Bending Li₂He⁷⁺

In shape I: Nuclei 1–3, of charges 3, 2, 3, are fixed in the xy plane with R₁₂ = 0.9, R₂₃ = 0.9 and an angle of 60° at 2, which the x axis bisects. The angle opens to 90° in II, 120° in III, 150° in IV and 170° in V. An electron in ℝ³ has H = −½Δ − Σ Zᵢ/rᵢ in atomic units, Zᵢ being the 3 charges and rᵢ its distances to them. How do I, II, III, IV and V rank by the ground energy E, and by E + U with the nuclear repulsion U?

Bounds are rounded outwards (lower ones down, upper ones up). Differences and the percentage come from the printed bounds.

First, each one's point group, its repulsion, and the upper bound from an atomic orbital exp(−Zᵢrᵢ) on the best site:
I (C₂v): U = 21/0.9 is in [23.3333, 23.3334]. Site 1 feels the potential 5/0.9 ≈ 5.56, and gives E ≤ −9.96.
II (C₂v): U = 12/0.9 + 9/√1.62 is in [20.4044, 20.4045]. Site 1 feels the potential 2/0.9 + 3/1.27 ≈ 4.58, and gives E ≤ −9.03.
III (C₂v): U = 12/0.9 + 9/√2.43 is in [19.1068, 19.1069]. Site 1 feels the potential 2/0.9 + 3/1.56 ≈ 4.15, and gives E ≤ −8.60.
IV (C₂v): U = 12/0.9 + 9/1.738666 is in [18.5097, 18.5098]. Site 1 feels the potential 2/0.9 + 3/1.74 ≈ 3.95, and gives E ≤ −8.41.
V (C₂v): U = 12/0.9 + 9/1.793150 is in [18.3524, 18.3525]. Site 1 feels the potential 2/0.9 + 3/1.79 ≈ 3.90, and gives E ≤ −8.35.

By Lieb's monotonicity theorem, E can't fall if none of the 3 distances shrinks.
E(I) ≤ E(II): going from one to the other stretches R₁₃ from 0.9 to 1.27.
E(II) ≤ E(III): going from one to the other stretches R₁₃ from 1.27 to 1.56.
E(III) ≤ E(IV): going from one to the other stretches R₁₃ from 1.56 to 1.74.
E(IV) ≤ E(V): going from one to the other stretches R₁₃ from 1.74 to 1.79.

Write E = −k²/2. Relative to −½Δ + k²/2, each k/rᵢ has the eigenvalue 1/n on the nth shell of Sturmians (hydrogen orbitals with exponent k) about its site. Raising these to 1/(N+1) past shell N can only strengthen the attraction, and dropping them only weaken it, so finite matrices enclose E (Birman–Schwinger). The table has these enclosures, and how many of the 10 pairs they order.
N | I | II | III | IV | V | by E | by E+U | time
2 | [−12.2, −9.0] | [−11.5, −7.8] | [−11.4, −7.2] | [−11.3, −6.9] | [−11.3, −6.9] | 0 | 0 | 40 ms
4 | [−11.32, −10.92] | [−10.25, −9.72] | [−9.80, −9.12] | [−9.62, −8.81] | [−9.57, −8.72] | 6 | 7 | 40 ms
6 | [−11.21, −11.06] | [−10.12, −9.92] | [−9.62, −9.38] | [−9.40, −9.13] | [−9.34, −9.06] | 8 | 9 | 60 ms
8 | [−11.180, −11.107] | [−10.072, −9.979] | [−9.57, −9.45] | [−9.34, −9.21] | [−9.28, −9.14] | 9 | 9 | 0.1 s
12 | [−11.163, −11.137] | [−10.049, −10.015] | [−9.540, −9.498] | [−9.307, −9.260] | [−9.246, −9.196] | 10 | 10 | 0.7 s

With the best bounds above, the differences in E are II − I in [1.088, 1.148], III − II in [0.475, 0.551], IV − III in [0.191, 0.280] and V − IV in [0.014, 0.111]. So I < II < III < IV < V. The widest enclosure is 2.6% of the least difference between I and V, 1.891. The differences in E + U are IV − V in [0.046, 0.144], III − IV in [0.317, 0.407], II − III in [0.746, 0.823] and I − II in [1.780, 1.841]. So V < IV < III < II < I.